Six strictly correlated electrons in a row of two model atoms

On a continuous line, the density ρ is a sum of normalized peaks, with weights 3 for exp(−|x|) and 3 for exp(−|x − 6|). Pairs at distance d repel with w = 1/(d + 1). V is the least mean repulsion of any plan, a joint distribution of the six positions with density ρ.

Bounds on the repulsion are rounded outwards (lower ones down, upper ones up). Gaps come from the printed numbers.

Let N(x) be the mean number to the left of x. For falling, convex w, Seidl's plan is optimal (Colombo, De Pascale and Di Marino): draw t uniformly from (0, 1), and put the electrons where N(x) = t, t + 1, t + 2, t + 3, t + 4 and t + 5. It keeps the count in every interval as steady as whole numbers allow. Here the electrons' territories meet at x = −0.41, 0.40, 3.00, 5.60 and 6.41.

To bound its energy, cut t into K equal slices. Since w is convex, a pair's mean repulsion in a slice is at least w at its mean distance (Jensen), and at most the chord of w there, drawn across all distances that the positions' ranges allow (w at the least, if they are unbounded). For K = 5, with the chords from unrounded positions:
t | ranges of the positions | mean positions | repulsion ≥ | ≤
0 to 0.2 | −∞ to −2.02, −0.41 to −0.23, 0.40 to 0.62, 3.00 to 4.10, 5.60 to 5.78, 6.41 to 6.63 | −3.017, −0.314, 0.506, 3.601, 5.693, 6.515 | 3.519 | 3.810
0.2 to 0.4 | −2.02 to −1.32, −0.23 to −0.07, 0.62 to 0.90, 4.10 to 4.71, 5.78 to 5.93, 6.63 to 6.92 | −1.631, −0.147, 0.754, 4.434, 5.859, 6.768 | 3.794 | 3.847
0.4 to 0.6 | −1.32 to −0.92, −0.07 to 0.07, 0.90 to 1.29, 4.71 to 5.10, 5.93 to 6.07, 6.92 to 7.32 | −1.11, 0.00, 1.08, 4.92, 6.00, 7.11 | 3.863 | 3.908
0.6 to 0.8 | −0.92 to −0.63, 0.07 to 0.22, 1.29 to 1.90, 5.10 to 5.38, 6.07 to 6.23, 7.32 to 8.02 | −0.768, 0.141, 1.566, 5.246, 6.147, 7.631 | 3.794 | 3.847
0.8 to 1 | −0.63 to −0.41, 0.22 to 0.40, 1.90 to 3.00, 5.38 to 5.60, 6.23 to 6.41, 8.02 to ∞ | −0.515, 0.307, 2.399, 5.494, 6.314, 9.017 | 3.519 | 3.810

Averaging over the slices, with the last upper bound standing for V in gap/V:
K | V ≥ | V ≤ | gap/V | time
1 | 3.59 | 6.37 | 75% | 0.01 s
2 | 3.65 | 4.38 | 20% | 0.01 s
5 | 3.6978 | 3.8444 | 3.9% | 0.03 s
20 | 3.7100 | 3.7264 | 0.44% | 0.1 s
100 | 3.71155 | 3.71324 | 0.046% | 0.5 s
500 | 3.711704 | 3.711916 | 0.0057% | 2 s

The dual certificate is the Kantorovich potential u, whose slope at x is the leftward force from the other electrons when one is at x. With u(−∞) = 0, uncertified and from unrounded positions:
x | ρ | N(x) | the others | u′ | u
−5 | 0.010 | 0.010 | −0.4, 0.4, 3.1, 5.6, 6.4 | 0.08 | 0.61
−4 | 0.028 | 0.028 | −0.4, 0.4, 3.2, 5.6, 6.4 | 0.11 | 0.71
−3 | 0.075 | 0.075 | −0.3, 0.5, 3.5, 5.7, 6.5 | 0.16 | 0.84
−2 | 0.20 | 0.204 | −0.2, 0.6, 4.1, 5.8, 6.6 | 0.25 | 1.05
−1 | 0.55 | 0.553 | 0.0, 1.2, 5.0, 6.0, 7.2 | 0.39 | 1.36
0 | 1.5 | 1.504 | −1.1, 1.1, 4.9, 6.0, 7.1 | 0.07 | 1.69
1 | 0.56 | 2.458 | −1.2, 0.0, 4.8, 6.0, 7.0 | −0.25 | 1.51
2 | 0.23 | 2.824 | −0.6, 0.2, 5.4, 6.2, 8.1 | −0.10 | 1.33
4 | 0.23 | 3.176 | −2.1, −0.2, 0.6, 5.8, 6.6 | 0.10 | 1.33
5 | 0.56 | 3.542 | −1.0, 0.0, 1.2, 6.0, 7.2 | 0.25 | 1.51
6 | 1.5 | 4.496 | −1.1, 0.0, 1.1, 4.9, 7.1 | −0.07 | 1.69
7 | 0.55 | 5.447 | −1.2, 0.0, 1.0, 4.8, 6.0 | −0.39 | 1.36
8 | 0.20 | 5.796 | −0.6, 0.2, 1.9, 5.4, 6.2 | −0.25 | 1.05
9 | 0.075 | 5.925 | −0.5, 0.3, 2.5, 5.5, 6.3 | −0.16 | 0.84
10 | 0.028 | 5.972 | −0.4, 0.4, 2.8, 5.6, 6.4 | −0.11 | 0.71
11 | 0.010 | 5.990 | −0.4, 0.4, 2.9, 5.6, 6.4 | −0.08 | 0.61

Moving the peaks, with their shapes fixed (K = 200):
centres | V ≥ | V ≤
0, 3 | 4.83920 | 4.84000
0, 4.5 | 4.13924 | 4.13997
0, 9 | 3.26295 | 3.26359
0, 12 | 3.03725 | 3.03788